The ⁶H terms of g¹¹ with Coulomb repulsion on a sphere: a test of Hund's first rule by pair counting

Eleven electrons occupy the 18 states of one l = 4 shell, without spin–orbit coupling. With n_λ the number of pairs of orbital angular momentum λ,
H = 100 n₀ + 17 n₁ + 20 n₂ − 7 n₃ − n₄ − 17 n₅ − 6 n₆ − 18 n₇ + 20 n₈,
scaled and rounded from Coulomb repulsion on a sphere's surface, less its monopole part. Bound E, the lowest of the seven ⁶H terms, and compare it with the term that Hund's rules pick.

Bounds are rounded outwards (lower ones down, upper ones up), the certificate's collected terms down, and the distance to Hund's term up. Gaps and percentages come from the printed numbers.

Hund's term ⁸K occurs once and contains the determinant with m = 4, …, −4 up and m = 4, 3 down. That has n₀ = 2/9, n₁ = 11/3, n₂ = 10/9, n₃ = 77/9, n₄ = 2, n₅ = 121/9, n₆ = 26/9, n₇ = 58/3 and n₈ = 34/9, so E(⁸K) ≈ −473.44.

Minimizing ⟨H⟩ over mean n_λ ≥ 0, under conditions that every state obeys, bounds E from below. Of the 55 pairs, spin 5/2 makes Y = n₁ + n₃ + n₅ + n₇ = S(S + 1)/2 + 3·11·9/8 = 83/2 triplets. L = 5 fixes X = 2 n₁ + 6 n₂ + 12 n₃ + 20 n₄ + 30 n₅ + 42 n₆ + 56 n₇ + 72 n₈ at 30 + 11·9·20 = 2010. So E ≥ −794.2, at n₅ = 881/26, n₆ = 27/2 and n₇ = 99/13. The squares of the charge and spin multipoles of rank k ≤ 8 can't be negative: G_k = 11 + 2 Σ R_k n_λ ≥ 0 and G′_k = 33 + 2 (Σ_(λ odd) − 3 Σ_(λ even)) R_k n_λ ≥ 0, with the 6j symbol R_k = 9(−1)^λ{4 4 λ; 4 4 k}. The seven holes form pairs too. In a channel of w = 2λ + 1 (singlet) or 3(2λ + 1) (triplet) states, reordering the operators counts h_λ = n_λ + w(1 − 2·11/18) ≥ 0 of them, so n₀ ≥ 2/9, n₁ ≥ 2, n₂ ≥ 10/9, n₃ ≥ 14/3, n₄ ≥ 2, n₅ ≥ 22/3, n₆ ≥ 26/9, n₇ ≥ 10 and n₈ ≥ 34/9. With v particles unpaired (the seniority), the quasi-spin Casimir gives n₀ = (11 − v)(9 − v)/36. The levels divide into 1 with v = 5 and 6 with v = 7, so n₀ ≤ 2/3.

Each step imposes the violated condition that raises the bound most. Only the closest runners-up are named, and bounds come from the unrounded minima.
1. G₂ = 11 + (1540 n₀ + 1309 n₁ + 883 n₂ + 334 n₃ − 230 n₄ − 665 n₅ − 791 n₆ − 392 n₇ + 784 n₈)/770 is −36.0 there. Imposing G₂ ≥ 0 gives E ≥ −591.5, at n₃ ≈ 14.07, n₄ ≈ 12.82, n₇ ≈ 27.43 and n₈ ≈ 0.677. In its place, n₈ ≥ 34/9 would give −691.6, n₁ ≥ 2 would give −728.3 and G′₆ (which was −13) would give −732.7.
2. G₄ = 11 + (2002 n₀ + 1001 n₁ − 299 n₂ − 949 n₃ − 467 n₄ + 581 n₅ + 721 n₆ − 784 n₇ + 196 n₈)/1001 is −29.7 there. Imposing G₄ ≥ 0 gives E ≥ −480.8, at n₁ ≈ 6.34, n₃ ≈ 11.23, n₅ ≈ 1.70, n₆ = 27/2 and n₇ ≈ 22.22. In its place, n₈ ≥ 34/9 would give −531.6, n₅ ≥ 22/3 would give −538.4 and G′₇ (which was −12) would give −561.9.
3. Imposing n₀ ≥ 2/9 gives E ≥ −466.9, at n₀ = 2/9, n₁ ≈ 6.05, n₃ ≈ 11.27, n₅ ≈ 1.88, n₆ = 239/18 and n₇ ≈ 22.29. In its place, n₈ ≥ 34/9 would give −472.8.
4. Imposing n₈ ≥ 34/9 gives E ≥ −458.9, at n₀ = 2/9, n₁ = 2.27, n₃ ≈ 14.48, n₅ ≈ 8.66, n₆ = 19/2, n₇ ≈ 16.08 and n₈ = 34/9. In its place, G₃ (which was −18) would give −459.9.
5. Imposing n₂ ≥ 10/9 gives E ≥ −455.6, at n₀ = 2/9, n₁ ≈ 1.86, n₂ = 10/9, n₃ ≈ 13.35, n₅ ≈ 9.90, n₆ = 151/18, n₇ ≈ 16.40 and n₈ = 34/9. In its place, G₇ (which was −4.8) would give −456.6.
6. G₇ = 11 − (1430 n₀ − 572 n₁ − 364 n₂ + 728 n₃ − 560 n₄ + 260 n₅ − 76 n₆ + 13 n₇ − n₈)/715 is −4.0 there. Imposing G₇ ≥ 0 gives E ≥ −453.7, at n₀ = 2/9, n₁ ≈ 2.30, n₂ = 10/9, n₃ ≈ 10.92, n₄ ≈ 2.36, n₅ ≈ 11.08, n₆ ≈ 6.02, n₇ ≈ 17.20 and n₈ = 34/9. In its place, n₄ ≥ 2 would give −454.0.
Now all 25 hold. For a certificate, subtract the conditions with rounded multipliers, collect terms, and give all 55 pairs the lowest coefficient:
H ≥ H − 12.29 G₂ − 3.824 G₄ − 64.41 h₀ − 3.272 h₈ − 2.559 h₂ − 0.4784 G₇ + 12.39 (Y − 83/2) + 0.01184 (X − 2010)
≥ −690.983 + 4.318 n₀ + 4.313 n₁ + 4.317 n₂ + 4.313 n₃ + 4.317 n₄ + 4.313 n₅ + 4.317 n₆ + 4.313 n₇ + 4.317 n₈
≥ −690.983 + 55·4.313 ≥ −453.8. The unrounded certificate, which isn't printed, proves the stronger −453.7.

The best ⁶H vector in 38 determinants, with n_λ ≈ 0.26, 3.54, 1.46, 8.00, 3.00, 12.44, 4.96, 17.52, 3.83, gives E ≤ −423.4. Its excess of 30.4 over −453.8 comes from the certificate's terms (multiplier times value in the unrounded state), led by 3.824·3.46 for G₄ (44%), 12.29·0.928 for G₂ (38%), 64.41·0.0407 for h₀ (9%), 0.4784·3.93 for G₇ (6%) and 2.559·0.345 for h₂ (3%). The linear program (5 ms) leaves a gap of 60% of 50.1, that vector's distance to ⁸K. For O cubic in the fermion operators, O†O + OO† ≥ 0 has no three-body part. These T1 and T2 conditions (0.1 s) raise the bound to −438.4 (gap 30%).
So 35.0 ≤ E − E(⁸K) ≤ 50.1, with the lower bound from the run with T1 and T2, whose own certificate isn't printed. The ⁶H terms obey Hund's first rule, as is proved from step 3 on.

Lower and upper bounds on the lowest term of each of these types, measured from ⁸K:
term | how many | linear program | + T1, T2 | at most
⁶P | 3 | 20.0 | 39.7 | 63.6
⁶D | 5 | 20.0 | 38.4 | 60.9
⁶F | 6 | 19.9 | 37.2 | 56.0
⁶G | 7 | 19.8 | 36.1 | 57.1
⁶H | 7 | 19.7 | 35.0 | 50.1
⁶I | 7 | 19.5 | 33.7 | 53.5
⁶K | 6 | 19.5 | 33.1 | 58.3
⁶L | 5 | 19.6 | 33.7 | 54.7
⁶M | 4 | 19.7 | 34.7 | 55.7